Borromean windows of AABB and its parts, in soft-core wells

Particles move in the three-dimensional continuum at zero total momentum, with H = Σkᵢpᵢ² + gΣxᵢⱼ v(rᵢⱼ), p = −i∇ and v(r) = 1.5 exp(−(r/0.7)²) − exp(−r²). Here k = ħ²/2m is 1/2 for A and 1 for B, and x is 0.53 for AA, 1 for AB and 1.3 for BB. Like particles are bosons. For AAB, ABB and AABB, numbered as written, bound the critical g above which H has negative spectrum. Which can be bound while none of their parts is?

Bounds are rounded outwards (lower ones down, upper ones up), which can only narrow a proved window. The table's ratios come from the printed bounds, and are also rounded outwards.

Counting nodes at zero energy shows that p² + gv first binds at g₀ ∈ [7.2314, 7.2315]. So a pair binds at g₀(kᵢ + kⱼ)/x, which is in [13.644, 13.645] for AA, [10.847, 10.848] for AB and [11.125, 11.126] for BB.
If the kinetic energy T is at least Σaᵢⱼpᵢⱼ², with each pᵢⱼ conjugate to rᵢⱼ, then H ≥ 0 for g ≤ g₀ min(a/x). The naive shares (kᵢ + kⱼ)/(number of bodies − 1) drop each pair's overall motion, and Hall and Post's (kᵢ + kⱼ)(mᵢ + mⱼ)/Σm do not. Better still, take a simplex with squared edges Dᵢⱼ, put (Dⱼₗ − Dᵢₗ)/2Dᵢⱼ of each spectator's pₗ into pᵢⱼ, match T whenever pᵢ = −pⱼ and the rest vanish, and tune D until a is nearly proportional to x. Shares and their equations are exact rationals, used unrounded, and decimals of a/x are rounded down. In the other direction, a trial state has negative energy above g = ⟨T⟩/⟨−Σxv⟩.

AAB. For AA and AB, the naive a/x = (0.9433, 3/4) gives 5.423, and Hall and Post's (1.509, 9/10) gives 6.508. Edges D₁₂ = 11 and D₁₃ = 12 give p₁₂ = (p₁ − p₂)/2 and p₁₃ = (p₁ − p₃)/2 + (1/24)p₂. Matching needs
a₁₂ + (121/288) a₁₃ = 1
(1/4) a₁₂ + (745/576) a₁₃ = 3/2
so T = (764/1369) p₁₂² + (1440/1369) (p₁₃² + p₂₃²). Now a/x ≥ (1.052, 1.051), and nothing binds up to 7.600.

ABB. For AB and BB, the naive a/x = (3/4, 10/13) gives 5.423, and Hall and Post's (9/8, 10/13) gives 5.562. Edges D₁₂ = 17 and D₂₃ = 20 give p₁₂ = (p₁ − p₂)/2 + (3/34)p₃ and p₂₃ = (p₂ − p₃)/2. Matching needs
(338/289) a₁₂ + (1/4) a₂₃ = 3/2
(200/289) a₁₂ + a₂₃ = 2
so T = (289/288) (p₁₂² + p₁₃²) + (47/36) p₂₃². Now a/x ≥ (1.003, 1.004), and nothing binds up to 7.253.

AABB. For AA, AB and BB, the naive a/x = (0.6289, 1/2, 20/39) gives 3.615, and Hall and Post's (1.257, 3/4, 20/39) gives 3.708. Edges D₁₂ = 42, D₁₃ = 48 and D₃₄ = 55 give p₁₂ = (p₁ − p₂)/2, p₁₃ = (p₁ − p₃)/2 + (1/16)p₂ + (7/96)p₄ and p₃₄ = (p₃ − p₄)/2. Matching needs
a₁₂ + (49/64) a₁₃ = 1
(1/4) a₁₂ + 1.4989 a₁₃ + (1/4) a₃₄ ≈ 1.5
1.3129 a₁₃ + a₃₄ ≈ 2
so T ≈ 0.4136 p₁₂² + 0.7659 (p₁₃² + p₁₄² + p₂₃² + p₂₄²) + 0.9945 p₃₄². Now a/x ≥ (0.7804, 0.7658, 0.7649), and nothing binds up to 5.531.

Sums of correlated Gaussians (their number and time in brackets) give upper bounds. The last column is the critical g relative to the g at which one of the cluster's pairs first binds, so it is at most 1.
cluster | critical g ≥ | ≤, small basis | ≤, large basis | ratio
AAB | 7.600 | 9.192 (8, 0.2 s) | 9.076 (32, 1.2 s) | [0.700, 0.837]
ABB | 7.253 | 8.779 (8, 0.2 s) | 8.678 (32, 1.3 s) | [0.668, 0.801]
AABB | 5.531 | 7.101 (10, 0.5 s) | 7.041 (48, 7.0 s) | [0.509, 0.650]
AAB is bound with no bound part for 9.076 < g ≤ 10.847. ABB is bound with no bound part for 8.678 < g ≤ 10.847. AABB is bound with no bound part for 7.041 < g ≤ 7.253.